A ground-state bootstrap for a spin-½ chain with XIX, YZY and Z terms

Each site n ∈ ℤ has a spin ½, with Pauli matrices Xₙ, Yₙ, Zₙ, and

H = Σₙ [−XₙXₙ₊₂ − YₙZₙ₊₁Yₙ₊₂ + 1.5 Zₙ].

Without a trial state, bound ⟨YₙZₙ₊₁Yₙ₊₂⟩ and the energy per site, e, in every translation-invariant ground state.

Bounds are rounded outwards (lower ones down, upper ones up). Widths and percentages come from the printed bounds.

A ground state is stationary and no local operator A can lower its energy, so ⟨[H, A]⟩ = 0 and ⟨A†[H, A]⟩ ≥ 0. Here

[H, Xₙ] = 2i(1.5Yₙ + Yₙ₋₂Zₙ₋₁Zₙ − Yₙ₋₁YₙYₙ₊₁ + ZₙZₙ₊₁Yₙ₊₂),
[H, Yₙ] = 2i(−1.5Xₙ − Xₙ₋₂Zₙ − ZₙXₙ₊₂ + Yₙ₋₁XₙYₙ₊₁),
[H, Zₙ] = 2i(Xₙ₋₂Yₙ + YₙXₙ₊₂ − Yₙ₋₂Zₙ₋₁Xₙ − XₙZₙ₊₁Yₙ₊₂).

A semidefinite program over locally translation-invariant density matrices on four spins gives only ⟨YₙZₙ₊₁Yₙ₊₂⟩ ≥ −1. Each line adds one equation, or the real part of one inequality, rescaled and with its strings translated to the origin. It was picked for its gain and brevity, from up to 12 violated ones tried at that step. Its value at the previous optimum and the program's new bound follow.
- A = 2X₁ − iY₁: ⟨15Z₁ − 4X₁X₃ − 8Y₁Y₃ − 26Y₁Z₂Y₃⟩ ≤ −12 (was 26.00), and now ⟨YₙZₙ₊₁Yₙ₊₂⟩ ≥ −0.131.
- A = 2Z₂ − Z₁Z₂: ⟨3X₁X₃ − Y₁Y₃ − X₁Z₂X₃ + 3Y₁Z₂Y₃ − Z₁X₂X₄ − Z₁Y₂Z₃Y₄⟩ ≥ 0 (was −1.33), and now ⟨YₙZₙ₊₁Yₙ₊₂⟩ ≥ −0.104.
- A = 2X₁ − iY₁ + iY₁Z₂: ⟨3Z₁ − 3Z₁Z₂ − 6X₁X₃ − 4Y₁Y₃ + 2X₁Z₂X₃ − 14Y₁Z₂Y₃ + 2X₁X₃Z₄⟩ ≤ −6 (was −5.05), and now ⟨YₙZₙ₊₁Yₙ₊₂⟩ ≥ −0.086.
- A = X₁ − iY₁: ⟨3Z₁ − 2X₁X₃ − 2Y₁Y₃ − 4Y₁Z₂Y₃⟩ ≤ −3 (was −2.87), and now ⟨YₙZₙ₊₁Yₙ₊₂⟩ ≥ −0.083.

Starting afresh from e ≤ 1.896:
- A = 2X₁Z₂ − iY₁Z₂: ⟨15Z₁ − 24X₁X₃ − 8X₁Z₂X₃ − 26Y₁Z₂Y₃ − 8Z₁X₂X₄ − 8Z₁Y₂Z₃Y₄⟩ ≤ −12 (was 49.17), and now e ≤ 0.463.
- A = 2X₁X₂ − iX₁Y₂ − iY₁X₂: ⟨6Z₁ + 3Z₁Z₂ − X₁X₃ − 3Y₁Z₂Y₃ − Y₁Z₂Y₃Z₄ − Z₁Y₂Z₃Y₄⟩ ≤ −3 (was 4.14), and now e ≤ −0.176.
- A = X₂ − 2iY₂ + iZ₁Y₂: ⟨3Z₁ − 3Z₁Z₂ − 6X₁X₃ − 2Y₁Y₃ + 2X₁Z₂X₃ − 4Y₁Z₂Y₃ + 2Z₁X₂X₄⟩ ≤ −3 (was 1.39), and now e ≤ −0.355.
No short condition was found that clearly improves ⟨YₙZₙ₊₁Yₙ₊₂⟩ ≤ 1.

The state may be averaged over complex conjugation and over the Pauli strings that commute with H, which settles many equations. With the remaining ones that fit the window (for single strings A within it), and the inequalities of all A on k adjacent spins, the bounds are as follows. Widths are those of e, relative to the estimate |e| ≈ 1.98272 from the trial state below.

spins | k | equations | ⟨YₙZₙ₊₁Yₙ₊₂⟩ | e | width / |e| | time
3 | 1 | 0 | −0.062 to 1 | −2.369 to −0.226 | 108% | 0.08 s
4 | 2 | 0 | −0.017 to 0.971 | −2.351 to −1.051 | 66% | 0.1 s
5 | 3 | 4 | 0.163 to 0.667 | −2.007 to −1.609 | 20% | 0.3 s
6 | 4 | 20 | 0.209 to 0.556 | −2.0035 to −1.755 | 13% | 6 s

A matrix-product state of bond dimension 32 has ⟨YₙZₙ₊₁Yₙ₊₂⟩ = 0.3815 and proves e ≤ −1.98272. On six spins:

conditions | ⟨YₙZₙ₊₁Yₙ₊₂⟩
equations only | −0.774 to 0.816
equations, k = 1 | 0.075 to 0.816
equations, k = 2 | 0.076 to 0.796
equations, k = 3 | 0.179 to 0.623
equations, k = 4 | 0.209 to 0.556
e ≤ −1.98272 only | 0.277 to 0.534
equations, k = 4, e ≤ −1.98272 | 0.283 to 0.485

The interval from commutators, of width 0.347, is 1.4 times wider than the one from the trial energy, of width 0.257. On six spins positivity alone gives e ≥ −2.0039, and commutators raise that to −2.0035, closing about 2% of its gap to −1.98272. Without a trial state, the best bounds are 0.209 ≤ ⟨YₙZₙ₊₁Yₙ₊₂⟩ ≤ 0.556 and −2.0035 ≤ e ≤ −1.755. They come from the first table's row for six spins. The programs' certificates are not printed.